A ring of 18 squares around 1/6 of a flux quantum

A · · · · ·
B C D E F G
H I J K L ·
M ○ ○ N · ·
O P Q R · ·

A flux f = 1/6 threads the hole ○, and the lettered unit squares are field-free, with Neumann walls. Bound the lowest eigenvalue λ₁ of the continuum magnetic Laplacian.

Bounds, including those on the difference between two levels, are rounded outwards (lower ones down, upper ones up). Gaps and that difference come from the printed bounds.

For an upper bound, let ψ have constant modulus, and let its phase change only across the strips from the hole to the outside: M, N, P and Q of length 1; CI and DJ of length 2. They add like resistors, to Σ1/length = 5, so λ₁ ≤ (π/3)²/(18×5) ≤ 0.0122.

From below, split ψ into its means on the squares and a remainder, which costs at least π². That gives 1/λ₁ ≤ 1/a + 1/π², where a is the lowest level of the squares' graph Laplacian, with the phase π/3 on OP. Less 0.00676, that matrix has these Gaussian pivots:

square | neighbours | diagonal | pivot
A | B | 0.99324 | 0.993
B | A C H | 2.99324 | 1.986
C | B D I | 2.99324 | 2.490
D | C E J | 2.99324 | 2.592
E | D F K | 2.99324 | 2.607
F | E G L | 2.99324 | 2.610
G | F | 0.99324 | 0.610
H | B I M | 2.99324 | 2.369
I | C H J | 2.99324 | 1.870
J | D I K | 2.99324 | 1.722
K | E J L N | 3.99324 | 2.611
L | F K | 1.99324 | 0.680
M | H O | 1.99324 | 1.235
N | K R | 1.99324 | 1.164
O | M P | 1.99324 | 1.139
P | O Q | 1.99324 | 1.115
Q | P R | 1.99324 | 1.097
R | N Q | 1.99324 | 2.0×10⁻⁵

All 18 are positive, so a > 0.00676 and λ₁ ≥ 0.00675. On Crouzeix–Raviart triangles of diameter h:

h | edges | Liu's bound | linear Ritz | gap/Ritz | time
1 | 122 | 0.00744 | 0.00917 | 19% | 20 ms
1/2 | 460 | 0.00785 | 0.00855 | 8.2% | 50 ms
1/4 | 1784 | 0.00804 | 0.00832 | 3.4% | 0.1 s
1/8 | 7024 | 0.00812 | 0.00824 | 1.5% | 0.4 s

Given Liu's bound on a higher level, Lehmann–Goerisch with quartic elements encloses two.

f | graph bound | given | λ₁ | λ₂ | strips' bound
1/10 | 0.00245 | λ₃ ≥ 0.326 | 0.002984 to 0.002985 | 0.2404 to 0.2405 | π²/2250 ≤ 0.00439
1/6 | 0.00675 | λ₃ ≥ 0.34 | 0.008176 to 0.008177 | 0.2192 to 0.2193 | π²/810 ≤ 0.0122
1/5 | 0.00962 | λ₃ ≥ 0.347 | 0.01165 to 0.01166 | 0.2078 to 0.2079 | 2π²/1125 ≤ 0.0176
3/10 | 0.0204 | λ₃ ≥ 0.365 | 0.02489 to 0.02490 | 0.1743 to 0.1744 | π²/250 ≤ 0.0395
2/5 | 0.0324 | λ₃ ≥ 0.375 | 0.03950 to 0.03951 | 0.1466 to 0.1467 | 8π²/1125 ≤ 0.0702
9/20 | 0.0368 | λ₃ ≥ 0.378 | 0.04493 to 0.04494 | 0.1378 to 0.1379 | 9π²/1000 ≤ 0.0889
1/2 | 0.0386 | λ₃ ≥ 0.379 | 0.04702 to 0.04703 | 0.1346 to 0.1347 | π²/90 ≤ 0.110

At f = 1/2 they avoid crossing by 0.0875 to 0.0877, and the lower quartic state has these probabilities, in percent and uncertified:

7.6   ·   ·   ·   ·   ·
6.9 7.2 7.7 8.1 8.7 9.4
5.3 6.5 7.1 7.0 8.0   ·
2.7   ○   ○ 4.2   ·   ·
0.9 0.1 0.6 2.0   ·   ·